Chiral two-photon Rabi model: which of two sectors lies lower

A doublet (σz = ±1, σ₊ = σ₋† = |↑⟩⟨↓|) couples to untruncated oscillators a and b. In units of a's quantum,
H = a†a + b†b + 0.1σz + 0.25(a²σ₊ + a†²σ₋) + 0.25(b†²σ₊ + b²σ₋).
E₁ is the lowest energy among the states that H connects to |0,1,↓⟩ (no quanta in a, one in b), and E₂ the same for |1,0,↓⟩. Enclose E₂ − E₁.

Bounds are rounded outwards (lower ones down, upper ones up), and pivots are rounded down. Gaps come from the printed numbers.

First sector. a²σ₊ annihilates |0,1,↓⟩, and b†²σ₊ and a†²σ₋ alternately generate |0,1,↓⟩, |0,3,↑⟩, |2,3,↓⟩, |2,5,↑⟩, |4,5,↓⟩, …. In this chain d(n) = ⟨n|H|n⟩ and β(n) = ⟨n−1|H|n⟩², counting sites from 0.
|2j,2j+1,↓⟩: d(2j) = 2j + (2j+1) − 0.1 = 4j + 0.9, β(2j) = 0.0625(2j)(2j−1).
|2j,2j+3,↑⟩: d(2j+1) = 2j + (2j+3) + 0.1 = 4j + 3.1, β(2j+1) = 0.0625(2j+3)(2j+2).
Thus d = 0.9, 3.1, 4.9, 7.1, 8.9, 11.1, 12.9, 15.1, … and β = 0, 0.375, 0.125, 1.25, 0.75, 2.625, 1.875, 4.5, ….

Second sector. a²σ₊ annihilates |1,0,↓⟩, and b†²σ₊ and a†²σ₋ alternately generate |1,0,↓⟩, |1,2,↑⟩, |3,2,↓⟩, |3,4,↑⟩, |5,4,↓⟩, ….
|2j+1,2j,↓⟩: d(2j) = (2j+1) + 2j − 0.1 = 4j + 0.9, β(2j) = 0.0625(2j+1)(2j).
|2j+1,2j+2,↑⟩: d(2j+1) = (2j+1) + (2j+2) + 0.1 = 4j + 3.1, β(2j+1) = 0.0625(2j+2)(2j+1).
Thus d = 0.9, 3.1, 4.9, 7.1, 8.9, 11.1, 12.9, 15.1, … and β = 0, 0.125, 0.375, 0.75, 1.25, 1.875, 2.625, 3.5, ….

In the first sector, ψ = (50, −13, 1) has Σψ² = 2670 and Σdψ² = 2250 + 523.9 + 4.9 = 2778.8, and the links subtract 2(650√0.375 + 13√0.125) ≥ 805.2, so ⟨H⟩ ≤ (2778.8 − 805.2)/2670 ≤ 0.74. For any weight q > 0, a link can lower the energy by at most qψ(n)² + (β/q)ψ(n−1)², by a completed square. So H ≥ diag R, with R(n) = d(n) − q(n) − β(n+1)/q(n+1) and q(0) = 0. In the second sector, q(2j) = 1.25(2j+1) and q(2j+1) = 1.25(2j+2) give, for n ≥ 1,
R(2j) = 4j + 0.9 − 1.25(2j+1) − 0.05(2j+1) = 1.4j − 0.4,
R(2j+1) = 4j + 3.1 − 1.25(2j+2) − 0.05(2j+2) = 1.4j + 0.5.
Beyond site 3, R(n) ≥ R(4) = 2.4 ≥ x = 0.841, so there the pivots of H − x, eliminated inwards by p(n) = d(n) − x − β(n+1)/p(n+1), are at least q(n). From q(4) = 6.25, rounding down:
p(3): 6.259 − 1.25/6.25 → 6.059
p(2): 4.059 − 0.75/6.059 → 3.935
p(1): 2.259 − 0.375/3.935 → 2.163
p(0): 0.059 − 0.125/2.163 → 0.001
All are positive, so E₂ ≥ 0.841 > 0.74 ≥ E₁.

Conversely, for E₂, ψ = (50, −8, 1) has Σψ² = 2565 and Σdψ² = 2250 + 198.4 + 4.9 = 2453.3, and the links subtract 2(400√0.125 + 8√0.375) ≥ 292.6, so ⟨H⟩ ≤ (2453.3 − 292.6)/2565 ≤ 0.843. For E₁, q(2j) = 2j and q(2j+1) = 2j+3 give
R(2j) = 4j + 0.9 − 2j − 0.0625(2j+2) = 1.875j + 0.775,
R(2j+1) = 4j + 3.1 − (2j+3) − 0.0625(2j+1) = 1.875j + 0.0375.
Beyond site 3, R(n) ≥ R(5) = 3.7875 ≥ x = 0.738, and from q(4) = 4:
p(3): 6.362 − 0.75/4 → 6.174
p(2): 4.162 − 1.25/6.174 → 3.959
p(1): 2.362 − 0.125/3.959 → 2.33
p(0): 0.162 − 0.375/2.33 → 0.001
Hence 0.101 ≤ E₂ − E₁ ≤ 0.843 − 0.738 = 0.105.

With more digits, and the two gaps' sum relative to the splitting of about 0.103:
last site kept | E₁ | E₂ | both gaps/splitting | decided | time
1 | [0.7369, 0.7411] | [0.8420, 0.8446] | 0.066 | yes | 7 ms
2 | [0.73899, 0.73912] | [0.842179, 0.842272] | 0.0022 | yes | 6 ms
3 | [0.7390148, 0.7390180] | [0.8421960, 0.8421986] | 5.6e-5 | yes | 7 ms
So 0.1031780 ≤ E₂ − E₁ ≤ 0.1031838 from the last row, against 0 without the coupling. The last row's upper states have ⟨a†a⟩ ≈ 0.00106, ⟨b†b⟩ ≈ 1.13 and ⟨σz⟩ ≈ −0.871, against ⟨a†a⟩ ≈ 1.00, ⟨b†b⟩ ≈ 0.0533 and ⟨σz⟩ ≈ −0.948 (uncertified).

With the couplings scaled by λ:
λ | E₂ − E₁
0.25 | [0.00705, 0.00706]
0.5 | [0.0276, 0.0277]
0.75 | [0.0604, 0.0605]
1 | [0.103, 0.104]
1.25 | [0.153, 0.154]
1.5 | [0.208, 0.209]
2 | [0.324, 0.325]